Quantum free energy of scalar vibrations on the square–octagon lattice with two types of bond at T = 1/4

The infinite square–octagon lattice has sites A, B, C and D in each cell (r₁,r₂). With a bare letter meaning cell 0, the bonds of type 1 are the translates of A–B, A–C, B–D and C–D; those of type 2 are the translates of A–D(0,−1) and B–C(−1,0). Each site has one displacement u, with mass 1 and a pinning energy (1/2)u². Bonds have energy ½κ(u − u′)², with κ = 2 on type 1 and 1 on type 2. With ħ and Boltzmann's constant 1, bound W, the excess of the quantum over the classical free energy per mode.

Bounds are rounded outwards (lower ones down, upper ones up), and the gaps between them come from the printed numbers.

W is the mean of g = T ln(sinh y/y), y = 2√x, over the eigenvalues x = ω² of D, the matrix of force constants. As a sum of T ln(1 + x/ν²) over Matsubara frequencies ν, g(x) has derivatives of alternating sign. The largest absolute row sum of D is 11, so x ≤ 11, and pinning gives x ≥ 1.

Summing the squares in a row of Dᵏ gives the diagonal of D²ᵏ.
D²: 6² + 2×2² + 1² = 45; D⁴: 45² + 2×24² + 12² + 8² + 4×2² = 3401; D⁶: 378² + 2×252² + 144² + 125² + 4×36² + 2×8² + 4×4² + 2×2² = 311637; D⁸: 3401² + 2×2592² + 1880² + 1272² + 4×484² + 2×192² + 4×96² + 2×48² + 4×16² + 3×8² + 4×4² = 31209617.

For k = 0, 1, …, the moments mₖ = ⟨xᵏ⟩ begin 1, 6, 45, 378, 3401, 32046, 311637, 3096162. The means of (11 − x)xᵏ begin 5, 21, 117, 757, 5365, 40869. Those of (x − 1)xᵏ begin 5, 39, 333, 3023, 28645, 279591, and with both factors 16, 96, 640, 4608.

A Gauss, Radau or Lobatto rule replaces the spectrum by a few weighted nodes with the same moments up to order K, fixing none, one or both ends of x's range as nodes. The others are the roots of a polynomial that is orthogonal under the weight which vanishes at those ends. The rule integrates a Hermite interpolant of g, whose remainder has one sign, so rules with a node at 1 give lower bounds and the others upper bounds.
K = 1: Lobatto gives (1/2) g(1) + (1/2) g(11) ≈ 0.074 + 0.506, so W ≥ 0.580.
   Gauss gives g(6), so W ≤ 0.655.
K = 2: Radau gives (9/34) g(1) + (25/34) g(39/5) ≈ 0.039 + 0.583, so W ≥ 0.622.
   Radau gives (25/34) g(21/5) + (9/34) g(11) ≈ 0.367 + 0.268, so W ≤ 0.635.
K = 3: Lobatto gives (9/50) g(1) + (16/25) g(6) + (9/50) g(11) ≈ 0.02678 + 0.41868 + 0.18216, so W ≥ 0.6276.
   Gauss, from the roots of x² − 12x + 27, gives (1/2) g(3) + (1/2) g(9) ≈ 0.19094 + 0.43939, so W ≤ 0.6304.
K = 4: Radau, from the roots of 9x² − 133x + 438, gives (45/314) g(1) + 0.525529 g(4.95393) + 0.33116 g(9.8238) ≈ 0.021326 + 0.297576 + 0.309625, so W ≥ 0.62852.
   Radau, from the roots of 9x² − 83x + 138, gives 0.33116 g((83 − √1921)/18) + 0.52553 g((83 + √1921)/18) + (45/314) g(11) ≈ 0.097075 + 0.387096 + 0.145032, so W ≤ 0.62921.
K = 5: Lobatto, from the roots of x² − 12x + 32, gives (5/42) g(1) + (8/21) g(4) + (8/21) g(8) + (5/42) g(11) ≈ 0.017715 + 0.182878 + 0.307698 + 0.120476, so W ≥ 0.62876.
   Gauss, from the roots of 9x³ − 162x² + 811x − 978, gives 0.251553 g((18 − √161)/3) + (80/161) g(6) + 0.25155 g((18 + √161)/3) ≈ 0.06191 + 0.32506 + 0.24198, so W ≤ 0.62895.
K = 6: Radau, from the roots of 100x³ − 1913x² + 10681x − 16366, gives (565/7498) g(1) + 0.223325237 g(2.519285) + 0.466103166 g(6.3013392) + 0.235218169 g(10.309376) ≈ 0.01121297 + 0.07394405 + 0.31622474 + 0.22750416, so W ≥ 0.628885.
   Radau, from the roots of 100x³ − 1687x² + 7969x − 9134, gives 0.2352182 g(1.690624) + 0.46610317 g(5.69866) + 0.22332524 g(9.480715) + (565/7498) g(11) ≈ 0.0556356 + 0.2933994 + 0.2036294 + 0.0762578, so W ≤ 0.628923.

Gaps are relative to the last row's midpoint, W ≈ 0.629, and K = 9 is skipped.
K | W ≥ | W ≤ | gap/W
6 | 0.628885 | 0.628923 | 0.0060%
7 | 0.628901 | 0.628912 | 0.0017%
8 | 0.6289054 | 0.6289084 | 0.00048%
10 | 0.62890671 | 0.62890697 | 4.1×10⁻⁵%
These rules and 20 exact moments took 0.06 s. The Wigner–Kirkwood series begins 1 − 1 + 32/15 − 27208/4725 ≈ −3.625, with growing terms from the second on. At K = 8, knowing only x ≤ 22 gives W ≤ 0.6289102, and having no ceiling W ≤ 0.6289117, which multiply the gap by 1.6 and 2.1. A floor of 0 in place of 1 gives W ≥ 0.6289027, which multiplies it by 1.9.

Doubling the mass of every B changes the moments to 1, 21/4, 36, 2241/8, 18707/8, …, and K = 10 then gives 0.56466056 ≤ W′ ≤ 0.56466097. The reduced isotopic partition-function ratio r per B has ln r = 4(W − W′)/T, so 1.027931 ≤ ln r ≤ 1.027943, where Bigeleisen and Mayer's first-order formula gives 2.00.